An electron in a layer with an electric field and a magnetic field: Temple and Lehmann bounds

In effective atomic units, H = −½ d²/dz² + 0.005z + 0.00125(z − 2.5)² acts in the 1D continuum region 0 < z < 10, with ψ = 0 on both walls. The electric force is 0.005, towards the left wall. A magnetic field B = 0.05 lies in the plane of the walls, and the momentum along them centres its parabola at z = 2.5. Enclose E, the lowest level.

Bounds, including intermediate ones, are rounded outwards (lower ones down, upper ones up). Gaps and percentages come from the printed numbers.

If E < ρ ≤ E₂, the second level, then (H − E)(H − ρ) ≥ 0. That gives Temple's E ≥ ⟨H⟩ − variance/(ρ − ⟨H⟩) whenever ⟨H⟩ < ρ. Since 0.0078125 − 0.00125z + 0.00125z² ≥ 0.0075, and the second level without it is at least 0.1973, E₂ ≥ 0.2048. Rounding down, take ρ = 0.2.

Put z = 10x and write ψ = f(x). On 0 < x < 1,
  Hf = [−16f″ + (25 − 40x + 400x²)f]/3200.
The measure is dx, and f needs f(0) = 0 and f(1) = 0. The first three basis functions are
  f₁ = x − x²,  Hf₁ = 1/100 + (1/128)x − (13/640)x² + (11/80)x³ − (1/8)x⁴
  f₂ = x² − x³,  Hf₂ = −1/100 + (3/100)x + (1/128)x² − (13/640)x³ + (11/80)x⁴ − (1/8)x⁵
  f₃ = x³ − x⁴,  Hf₃ = −(3/100)x + (3/50)x² + (1/128)x³ − (13/640)x⁴ + (11/80)x⁵ − (1/8)x⁶
i, j | ⟨fᵢ, fⱼ⟩ | ⟨fᵢ, Hfⱼ⟩ | ⟨Hfᵢ, Hfⱼ⟩
1, 1 | 1/30 | 391/134400 | 377369/1290240000
1, 2 | 1/60 | 61/38400 | 504017/2580480000
2, 2 | 1/105 | 293/252000 | 226909/1013760000
1, 3 | 1/105 | 251/252000 | 1145371/7096320000
2, 3 | 1/168 | 2269/2688000 | 1044307/5160960000
3, 3 | 1/252 | 30043/44352000 | ≈2.09609758e-4

Alone, f₁ has ⟨H⟩ = 391/4480 ≈ 0.0873 and variance 0.001157. Subtracting 0.001157/0.1127 ≈ 0.0103 gives E ≥ 0.0770.
The 2×2 secular equation ε² − 0.340506ε + 0.0216490 ≈ 0 has roots 0.084597 and 0.25591 (rounded up), so E ≤ 0.084597. Lehmann's vector, which maximizes the Temple bound, is near
  f = 3f₁ − f₂ = 3x − 4x² + x³,
  Hf = 1/25 − (21/3200)x − (11/160)x² + (277/640)x³ − (41/80)x⁴ + (1/8)x⁵,
with ⟨H⟩ = 17957/211200 ≈ 0.08502 and variance 8.094e-4. Subtracting 8.094e-4/0.1150 ≈ 0.00704 gives E ≥ 0.07798.
The 3×3 secular equation ε³ − 0.895900ε² + 0.209656ε − 0.0118667 ≈ 0 has roots 0.083806, 0.25349 and 0.55862 (rounded up), so E ≤ 0.083806. Lehmann's vector is near
  f = 3f₁ + 2f₂ − 3f₃ = 3x − x² − 5x³ + 3x⁴,
  Hf = 1/100 + (111/640)x − (721/3200)x² + (223/640)x³ − (5/128)x⁴ − (53/80)x⁵ + (3/8)x⁶,
with ⟨H⟩ ≈ 0.084407 and variance 2.013e-4. Subtracting 2.013e-4/0.1156 ≈ 0.001741 gives E ≥ 0.08266.

More polynomials close the gap, which is given relative to Δ = E₂ − E ≈ 0.156:
functions | Ritz upper | Temple with Ritz's vector | Lehmann lower | gap/Δ | seconds
1 | 0.088 | 0.077 | 0.077 | 0.071 | 0.001
2 | 0.0846 | 0.0769 | 0.0780 | 0.042 | 0.002
3 | 0.0839 | 0.0810 | 0.0827 | 0.0077 | 0.003
4 | 0.083597 | 0.083462 | 0.083534 | 4.0e-4 | 0.005
6 | 0.08359278 | 0.08359234 | 0.08359260 | 1.2e-6 | 0.009
8 | 0.08359277198 | 0.08359276967 | 0.08359277115 | 5.3e-9 | 0.01

The lower bound that each floor gives, with three functions (the last is min Hψ/ψ for a polynomial with one node):
floor | ρ | Lehmann
potential's minimum | 0.2048 | 0.08288
local energy | 0.239 | 0.08342
At ρ = 0.2, raising the lower bound from 0.0827 to 0.08359277115 closes 74% of the 3-function gap.

The lowest level of H + gz is concave in g, with slope ⟨z⟩. Local-energy bounds put it above 0.08404684 at g = 0.0001, above 0.08313830 at g = −0.0001 and below 0.08359278 at g = 0. The two chords give 4.5406 ≤ ⟨z⟩ ≤ 4.5448.